An acceptor in a cubic valence band

The Luttinger parameters are γ₁ = 1, γ₂ = 0.3 and γ₃ = 0.35. With spin-3/2 matrices J, in effective atomic units, H = 0.875p² − 0.3Σ_a p_a²J_a² − 0.35Σ_(a<b) p_ap_b(J_aJ_b + J_bJ_a) − 1/r. Enclose E, the lowest level with F_z = L_z + J_z ≡ 1/2 mod 4 and even parity, in the 3D continuum.

Bounds, including intermediate ones, are rounded outwards (lower ones down, upper ones up), and each ε up to which W ≥ 0 is proved is rounded down. Gaps and percentages come from the printed numbers.

The bands' inverse masses are 0.4 and 1.6 along [001], and 0.3 and 1.7 along [111]. The kinetic energy is ½p·Gp for a 12×12 matrix G, whose symmetric choice has eigenvalues −0.3223 (×4), 1.272 (×4), 1.45 (×2) and 2.65 (×2). The momenta commute, so 0.48iε_abc J_c + 0.07iε_abc J_c³ can be added to G_ab for free, which makes them 0.2920 (×4), 0.3043 (×4), 0.59875 (×2) and 4.20875 (×2).

The kinetic energy is at least 0.1455p², and the sector's lowest Coulomb level has n = 1, so E ≥ −1/(2·0.291·1²) ≥ −1.7183. From above, the trial function e^(−λr) with nℓ, m, spin = 1s, 0, 1/2 has ⟨H⟩ = 0.5λ² − λ, and λ = 1 gives E ≤ −0.5.

To prove E ≥ ε, show that H − ε has no negative eigenvalue. For a share t of the kinetic energy, write H − ε = [t(p² + λ²)/2 − 1/r] + W. The bracket is diagonal in the Sturmians, which are Coulomb functions with the common exponent λ and ⟨1/r⟩ = 1. Its entries are tλn − 1, with n = radial nodes + ℓ + 1, so only the first few are negative. W is a sum of squares ‖Xψ‖². Projecting each Xψ on a few Sturmians can only lower it, and leaves a finite matrix (Bazley–Fox).

Take t = 0.29, λ = 2.6 and ε = −0.9803, so that W = ½p·(G − 0.29)p + 0.0001. Drop the last term, which is positive. Let c₁ to c₈ be ψ's coefficients on (nℓ, m, spin) = (1s, 0, 1/2), (2s, 0, 1/2), (3s, 0, 1/2), (3d, 2, −3/2), (3d, 1, −1/2), (3d, 0, 1/2), (3d, −1, 3/2), (3d, −2, −3/2). The bracket is nonnegative on all others, and on these it gives
  −0.246c₁² + 0.508c₂² + 1.262c₃² + 1.262c₄² + 1.262c₅² + 1.262c₆² + 1.262c₇² + 1.262c₈².
Projected on n ≤ 2, the term in p·(G − t)p adds
  0.6923(c₁ − (√3/3)c₃ + 1.057c₄ − (20√6/71)c₆ + 1.138c₇ − (10√3/213)c₈)²
  + 1.783(c₄ − 0.8226c₅ + 0.6185c₆ − 0.4674c₇ + 0.03338c₈)²
  + 0.07336(c₅ − 1.853c₆ + 0.6331c₇ + 0.6673c₈)²
  + 0.04965(c₆ − 0.1491c₇ − 0.6220c₈)²
  + 0.03251(c₇ − 0.3677c₈)²
  + 0.007038(c₈)².
The sum has the diagonal 0.446, 0.508, 1.49, 3.82, 2.54, 2.58, 2.61, 1.33. Eliminating c₈ down to c₁ gives the pivots 1.33, 2.61, 2.06, 2.09, 2.89, 1.36, 0.508, 0.017. With no negative pivots, E ≥ −0.9803.

Now every square is projected on n ≤ N + 1 and ℓ ≤ max ℓ + 1. The upper bound is Rayleigh–Ritz's on n ≤ N, with its own λ, and both are checked in interval arithmetic.
N | max ℓ | functions | λ | t | lower | upper | gap/binding | seconds, given λ
1 | 0 | 1 | 2.6 | 0.28 | −0.97 | −0.50 | 0.55 | 0.09
2 | 1 | 2 | 2.5 | 0.29 | −0.942 | −0.50 | 0.52 | 0.09
3 | 2 | 8 | 2.5 | 0.28 | −0.876 | −0.824 | 0.061 | 0.08
5 | 4 | 29 | 2.5 | 0.27 | −0.8602 | −0.8449 | 0.018 | 0.09
7 | 5 | 59 | 2.5 | 0.27 | −0.8548 | −0.8486 | 0.0073 | 0.1
10 | 6 | 156 | 2.5 | 0.27 | −0.8522 | −0.84986 | 0.0028 | 0.2
14 | 7 | 268 | 2.5 | 0.27 | −0.85106 | −0.85024 | 9.6e-4 | 0.4
20 | 8 | 640 | 2.5 | 0.27 | −0.85061 | −0.85031 | 3.5e-4 | 2
The binding energy obeys 0.85031 ≤ −E ≤ 0.85061, and relative gaps use its lower end. The earlier lower bounds fall short of the best upper one by 102% (G's least eigenvalue) and 15% (the worked projection).

Keeping only the lowest angular momenta, at N = 14 and the same λ, with t searched afresh:
max ℓ | its weight in ψ at N = 20 (uncertified) | lower | upper
0 | 0.8001 | −0.892 | −0.49
2 | 0.1990 | −0.8523 | −0.8478
4 | 8.2e-4 | −0.85110 | −0.84979

At N = 14 and λ = 2.5, a small t leaves more Sturmians with tλn < 1, and a large t makes W ≥ 0 fail sooner:
t | 1/(tλ) | W ≥ 0 is proved up to ε = | lower
0.03 | 13.3 | −0.0938 | none found
0.07 | 5.71 | −0.2188 | −0.8578
0.1 | 4.00 | −0.3125 | −0.8543
0.27 | 1.48 | −0.8438 | −0.85106
0.28 | 1.43 | −0.8750 | −0.8751

The best Ritz function's moments (uncertified), with the first trial's in brackets, are ⟨1/r⟩ ≈ 1.70 (1.00), ⟨r⟩ ≈ 0.946 (1.50), ⟨p²⟩ ≈ 4.21 (1.00), ⟨J_z⟩ ≈ 0.439 (0.500) and ⟨J_z²⟩ ≈ 0.587 (0.250).

Other levels, bounded the same way:
sector | level | lower | upper | level − E ≥ | ≤
F_z ≡ 3/2 mod 4, even | 1 | −0.85084 | −0.85027 | −0.00053 | 0.00034
F_z ≡ 3/2 mod 4, odd | 1 | −0.34300 | −0.34296 | 0.50731 | 0.50765
F_z ≡ 1/2 mod 4, odd | 1 | −0.34300 | −0.34296 | 0.50731 | 0.50765

Varying a factor on γ₂ and γ₃:
factor | binding at least | at most
0.3 | 0.51843 | 0.51863
0.6 | 0.58402 | 0.58427
0.9 | 0.74685 | 0.74725
1 | 0.85031 | 0.85061